Onsager's bound for Pm¹³⁺

In atomic units and in the continuum, 48 electrons around a fixed charge 61 have H = Σ (pᵢ²/2 − 61/rᵢ) + Σ 1/rᵢⱼ, with 1128 pairs. Bound the lowest energy E.

Final and intermediate bounds are rounded outwards (lower ones down, upper ones up), with their coefficients rounded in the safe direction. Gaps and percentages come from the printed numbers.

1. Bare shells. The repulsion is positive and can be dropped. The levels −3721/(2n²), with 2n² places each, fill as 2, 8, 18, 20, so E ≥ −(3721/2)·(2 + 8/4 + 18/9 + 20/16) = −107909/8 ≥ −13489.

2. Screened shells. Let v = δ/(e^(δr) − 1). Lowering the centrifugal 1/r² to v² + δv makes −61v solvable (Eckart), with levels −(61/n − nδ/2)²/2 for all ℓ < n. Once n²δ ≥ 122 a level counts as 0, which is higher. Their filled sum is at least
S = −(61 − δ/2)² − 4(61/2 − δ)² − 9(61/3 − 3δ/2)² − 10(61/4 − 2δ)² = −107909/8 + 1464δ − 129δ²/2.
A cloud with potential Q(1/r − v) turns p²/2 − 61/r into Q/61 of the screened operator plus 1 − Q/61 of the bare one, and each is filled separately.

3. Onsager's inequality. The kernel (1 − e^(−μr))/r < 1/r is positive definite, and completing its square about a potential u(r)/r with u(0) = 0 gives Σ 1/rᵢⱼ ≥ Σ u(rᵢ)/rᵢ − ½∫(u′² + u″²/μ²)dr − 24μ. For u = Q(1 − rv) the integral term is Q²(δ + δ³/(5μ²))(15 − π²)/36, and (15 − π²)/36 < 1/7. The best μ/δ is near (Q²/420)^(1/3). Here and below, the rows show the best Q from a scan of integers, and a few others.
Q = 24, μ = 1.1δ: E ≥ (24/61)S − (37/61)·13489 − (576/7 + 576/(35·1.1²) + 48·1.1/2)δ ≥ −13489 + 453.7δ − 25.38δ², at least −11462 for δ = 8.9.
Q = 36, μ = 1.5δ: E ≥ (36/61)S − (25/61)·13489 − (1296/7 + 1296/(35·1.5²) + 48·1.5/2)δ ≥ −13489 + 626.4δ − 38.07δ², at least −10913 for δ = 8.2.
Q = 48, μ = 1.8δ: E ≥ (48/61)S − (13/61)·13489 − (2304/7 + 2304/(35·1.8²) + 48·1.8/2)δ ≥ −13489 + 759.3δ − 50.76δ², at least −10650 for δ = 7.5.
Q = 55, μ = 1.9δ: E ≥ (55/61)S − (6/61)·13489 − (3025/7 + 3025/(35·1.9²) + 48·1.9/2)δ ≥ −13489 + 818.3δ − 58.16δ², at least −10611 for δ = 7.

4. A trial state. For this bound, take the filling 1s² 2p⁶ 2s² 3d¹⁰ 3s² 3p⁶ 4f¹⁴ 4s² 4p⁴, which needn't be the atom's own. Average over determinants and drop exchange. By Newton's theorem each pair repels by at most ⟨1/r⟩ of its later member, so each subshell sees a point charge Z* and can be hydrogenic. Within a nodeless one there is a further factor 1 − C(4n, 2n)/16ⁿ, at most 5/8 for 1s, 0.73 for 2p, 0.78 for 3d and 0.81 for 4f. Some combination of hydrogenic 2p, 3p and 4p is orthogonal to the 2p and 3p already chosen, and serves as 4p with energy at most −Z*²/32; likewise for 2s, 3s, 3p and 4s.
1s²: Z* = 61 − 5/16 = 60.6875, energy −2·60.6875²/2 ≤ −3682
2p⁶: Z* = 61 − 2 − 2.5·0.73 = 57.175, energy −6·57.175²/8 ≤ −2451
2s²: Z* = 61 − 8 − 0.5 = 52.5, energy −2·52.5²/8 ≤ −689
3d¹⁰: Z* = 61 − 10 − 4.5·0.78 = 47.49, energy −10·47.49²/18 ≤ −1252
3s²: Z* = 61 − 20 − 0.5 = 40.5, energy −2·40.5²/18 ≤ −182
3p⁶: Z* = 61 − 22 − 2.5 = 36.5, energy −6·36.5²/18 ≤ −444
4f¹⁴: Z* = 61 − 28 − 6.5·0.81 = 27.735, energy −14·27.735²/32 ≤ −336
4s²: Z* = 61 − 42 − 0.5 = 18.5, energy −2·18.5²/32 ≤ −21
4p⁴: Z* = 61 − 44 − 1.5 = 15.5, energy −4·15.5²/32 ≤ −30
The sum gives E ≤ −9087.

Result: −10611 ≤ E ≤ −9087. Relative to the trial state's total binding, 9087, the gaps are 48.4% (no repulsion) and 16.8% (Onsager). Screening with Q = 55 closes 65.4% of the first gap.

Uncertified slack: at Q = 55 and δ = 7 the true one-particle levels are 1s² −1673.5, 2s² −294.7, 2p⁶ −291.1, 3s² −63.6, 3p⁶ −60.4, 3d¹⁰ −53.7, 4s² −9.8, 4p⁶ −7.9, 4d¹⁰ −4.1, 5s² −2.8. They sum to about −6823, against (55/61)S − (6/61)·13489 ≈ −7098, so step 2 loses 275. A numerical mean field with exchange gives −9608, which is 521 below the trial bound. That leaves 728 of the gap 1524 to Onsager's step and that estimate's own error.

Rescaling step 1 shows that a state with kinetic energy T has a nuclear attraction of at most 2√(13489T). In the state of energy E, T = −E ≥ 9087 by the virial theorem, and the repulsion is the attraction less 2T. That falls with T here, so ⟨Σ 1/rᵢⱼ⟩ ≤ 2√(13489·9087) − 2·9087 ≤ 3970.

Second case. Onsager's bound for Ir²⁹⁺. 48 electrons around a fixed charge 77 have H = Σ (pᵢ²/2 − 77/rᵢ) + Σ 1/rᵢⱼ, with 1128 pairs.

1. Bare shells. The levels −5929/(2n²), with 2n² places each, fill as 2, 8, 18, 20, so E ≥ −(5929/2)·(2 + 8/4 + 18/9 + 20/16) = −171941/8 ≥ −21493.

2. Screened shells. Their filled sum is at least
S = −(77 − δ/2)² − 4(77/2 − δ)² − 9(77/3 − 3δ/2)² − 10(77/4 − 2δ)² = −171941/8 + 1848δ − 129δ²/2.

3. Onsager's inequality. The kernel (1 − e^(−μr))/r < 1/r is positive definite, and completing its square about a potential u(r)/r with u(0) = 0 gives Σ 1/rᵢⱼ ≥ Σ u(rᵢ)/rᵢ − ½∫(u′² + u″²/μ²)dr − 24μ. The best μ/δ is near (Q²/420)^(1/3).
Q = 24, μ = 1.1δ: E ≥ (24/77)S − (53/77)·21493 − (576/7 + 576/(35·1.1²) + 48·1.1/2)δ ≥ −21493 + 453.7δ − 20.11δ², at least −18936 for δ = 11.
Q = 36, μ = 1.5δ: E ≥ (36/77)S − (41/77)·21493 − (1296/7 + 1296/(35·1.5²) + 48·1.5/2)δ ≥ −21493 + 626.4δ − 30.16δ², at least −18245 for δ = 10.
Q = 48, μ = 1.8δ: E ≥ (48/77)S − (29/77)·21493 − (2304/7 + 2304/(35·1.8²) + 48·1.8/2)δ ≥ −21493 + 759.3δ − 40.21δ², at least −17909 for δ = 9.4.
Q = 55, μ = 1.9δ: E ≥ (5/7)S − (2/7)·21493 − (3025/7 + 3025/(35·1.9²) + 48·1.9/2)δ ≥ −21493 + 818.3δ − 46.08δ², at least −17861 for δ = 8.9.

4. A trial state.
1s²: Z* = 77 − 5/16 = 76.6875, energy −2·76.6875²/2 ≤ −5880
2p⁶: Z* = 77 − 2 − 2.5·0.73 = 73.175, energy −6·73.175²/8 ≤ −4015
2s²: Z* = 77 − 8 − 0.5 = 68.5, energy −2·68.5²/8 ≤ −1173
3d¹⁰: Z* = 77 − 10 − 4.5·0.78 = 63.49, energy −10·63.49²/18 ≤ −2239
3s²: Z* = 77 − 20 − 0.5 = 56.5, energy −2·56.5²/18 ≤ −354
3p⁶: Z* = 77 − 22 − 2.5 = 52.5, energy −6·52.5²/18 ≤ −918
4f¹⁴: Z* = 77 − 28 − 6.5·0.81 = 43.735, energy −14·43.735²/32 ≤ −836
4s²: Z* = 77 − 42 − 0.5 = 34.5, energy −2·34.5²/32 ≤ −74
4p⁴: Z* = 77 − 44 − 1.5 = 31.5, energy −4·31.5²/32 ≤ −124
The sum gives E ≤ −15613.

Result: −17861 ≤ E ≤ −15613. Relative to the trial state's total binding, 15613, the gaps are 37.7% (no repulsion) and 14.4% (Onsager). Screening with Q = 55 closes 61.8% of the first gap.

Uncertified slack: at Q = 55 and δ = 8.9 the true one-particle levels are 1s² −2726.8, 2s² −524.6, 2p⁶ −520.0, 3s² −147.2, 3p⁶ −143.1, 3d¹⁰ −134.5, 4s² −46.8, 4p⁶ −44.0, 4d¹⁰ −38.1, 4f² −28.4. They sum to about −12916, against (5/7)S − (2/7)·21493 ≈ −13394, so step 2 loses 478. A numerical mean field with exchange gives −16402, which is 789 below the trial bound. That leaves 981 of the gap 2248 to Onsager's step and that estimate's own error.